A donor in a prolate valley and a magnetic field

The masses along x, y and z are 1, 1 and 20. In effective atomic units H = ½(p_x + A_x)² + ½(p_y + A_y)² + 0.025p_z² − 1/r, with A = 1.5(−y, x, 0) for a field B = 3. Enclose E, the lowest level with L_z = m = 0 and even parity under z → −z, in the 3D continuum.

Bounds are rounded outwards (lower ones down, upper ones up). Gaps and percentages come from the printed numbers.

Without the attraction the spectrum starts at E₀ = 1.5, the lowest Landau level.

Lowering every inverse mass to 0.05 and dropping the harmonic term leaves a Coulomb level with n = 1, so E ≥ −1/(2·0.05·1²) ≥ −10.000. The kinetic energy contains 0.025(p_x² + p_y² + p_z²) and 0.475(p_x² + p_y²). Each can take part of the charge, as a Coulomb problem in 3 and 2 dimensions with n ≥ 1 and 1/2. Shares in the ratio 0.05 : 0.2375 give E ≥ −1/0.575 ≥ −1.740. From above, the trial function e^(−λr) with nℓ = 1s has ⟨H⟩ = (41/120)λ² − λ + 2.25/λ², and λ = 2.1 gives E ≤ −0.083.

To prove E ≥ ε, show that H − ε has no negative eigenvalue. For a share t of the kinetic energy, write H − ε = [t(p² + λ²)/2 − 1/r] + W. The bracket is diagonal in the Sturmians, which are Coulomb functions with the common exponent λ and ⟨1/r⟩ = 1. Its entries are tλn − 1, with n = radial nodes + ℓ + 1, so only the first few are negative. W is a sum of squares ‖Xψ‖². Projecting each Xψ on a few Sturmians can only lower it, and leaves a finite matrix (Bazley–Fox).

Take t = 0.05, λ = 11 and ε = −1.601, so that W = 0.475|p_x − ip_y − 1.5i(x − iy)|² + 0.05625(x² + y²) + 0.001 in this sector, where |X|² means X†X. Drop the last term, which is positive. Let c₁ to c₈ be ψ's coefficients on (nℓ) = 1s, 2s, 3s, 3d, 4s, 4d, 5s, 5d. The bracket is nonnegative on all others, and on these it gives
  −0.45c₁² + 0.1c₂² + 0.65c₃² + 0.65c₄² + 1.2c₅² + 1.2c₆² + 1.75c₇² + 1.75c₈².
Projected on n ≤ 3, the term in |p_x − ip_y − 1.5i(x − iy)|² adds
  3.007(c₁ + 0.5208c₂ − 0.5886c₃ + 0.8488c₄ − 0.3693c₅ + 0.3564c₆ + 0.009633c₇ − 0.008060c₈)²
  + 3.117(c₂ + 0.1018c₃ − 0.04192c₄ − 0.8183c₅ + 0.7906c₆ + 0.02063c₇ − 0.01726c₈)².
The term in x² + y² adds
  8.452e-5(c₁ − (3√2/2)c₂ + √3 c₃ − (√6/2)c₄ − (1/2)c₅ + (1/2)c₆)²
  + 2.113e-4(c₂ − √6 c₃ + (2√3/5)c₄ + (3√2/2)c₅ − (9√2/10)c₆ − (√10/5)c₇ + (√7/5)c₈)².
The sum has the diagonal 2.56, 4.03, 1.73, 2.82, 3.70, 3.53, 1.75, 1.75. Eliminating c₈ down to c₁ gives the pivots 1.75, 1.75, 3.53, 2.05, 2.60, 0.910, 0.844, 0.0037. With no negative pivots, E ≥ −1.601.

Now every square is projected on n ≤ N + 1 and ℓ ≤ max ℓ + 1. The upper bound is Rayleigh–Ritz's on n ≤ N, with its own λ, and both are checked in interval arithmetic.
N | max ℓ | functions | λ | t | lower | upper | gap/binding | seconds, given λ
1 | 0 | 1 | 11 | 0.049 | −1.8 | −0.08 | 0.86 | 0.06
2 | 1 | 2 | 11 | 0.049 | −1.7 | −0.13 | 0.78 | 0.06
3 | 2 | 4 | 9 | 0.049 | −0.71 | −0.37 | 0.17 | 0.06
5 | 4 | 9 | 9 | 0.048 | −0.547 | −0.458 | 0.044 | 0.06
7 | 6 | 16 | 10 | 0.039 | −0.521 | −0.489 | 0.016 | 0.06
10 | 9 | 30 | 10 | 0.039 | −0.5118 | −0.5015 | 0.0051 | 0.07
14 | 13 | 56 | 12 | 0.027 | −0.5082 | −0.50633 | 9.3e-4 | 0.08
20 | 17 | 108 | 15 | 0.017 | −0.50728 | −0.506963 | 1.6e-4 | 0.09
28 | 21 | 198 | 20 | 0.0099 | −0.507098 | −0.507036 | 3.1e-5 | 0.1
40 | 27 | 378 | 30 | 0.0044 | −0.507059 | −0.5070465 | 6.2e-6 | 0.3
55 | 35 | 684 | 40 | 0.0025 | −0.5070506 | −0.5070472 | 1.7e-6 | 3
The binding energy obeys 2.0070472 ≤ E₀ − E ≤ 2.0070506, and relative gaps use its lower end. The earlier lower bounds fall short of the best upper one by 473% (heaviest mass), 61% (split charge) and 55% (the worked projection).

At N = 28 and ε = −0.507098, W = 0.49505|p_x − ip_y − 1.5i(x − iy)|² + 0.0111375(x² + y²) + 0.02005p_z² + 0.012248. Without the term in |p_x − ip_y − 1.5i(x − iy)|², the bound is −26; without x² + y², the bound is −0.5113; without p_z², the bound is −0.87.

Keeping only the lowest angular momenta, at N = 28 and the same λ, with t searched afresh:
max ℓ | its weight in ψ at N = 55 (uncertified) | lower | upper
0 | 0.7889 | −2.0 | −0.14
2 | 0.1699 | −0.67 | −0.37
4 | 0.0325 | −0.537 | −0.463
6 | 0.0067 | −0.5141 | −0.493
8 | 0.0015 | −0.5090 | −0.5027

The best Ritz function's moments (uncertified), with the first trial's in brackets, are ⟨1/r⟩ ≈ 2.68 (2.10), ⟨x² + y²⟩ ≈ 0.370 (0.454), ⟨z²⟩ ≈ 0.0283 (0.227), ⟨p_x² + p_y²⟩ ≈ 3.02 (2.94) and ⟨p_z²⟩ ≈ 9.94 (1.47).

Other levels, bounded the same way:
sector | level | lower | upper | level − E ≥ | ≤
m = 0, odd in z | 1 | 0.3147 | 0.3148 | 0.8217 | 0.8219
m = −1, even in z | 1 | 0.5060 | 0.5061 | 1.0130 | 1.0132
m = −1, odd in z | 1 | 0.7497 | 0.7498 | 1.2567 | 1.2569

Varying B:
B | E₀ | binding at least | at most
0.9 | 0.45 | 1.4294 | 1.4295
2.1 | 1.05 | 1.7910 | 1.7911
3 | 1.5 | 2.0070 | 2.0071
4.2 | 2.1 | 2.2523 | 2.2524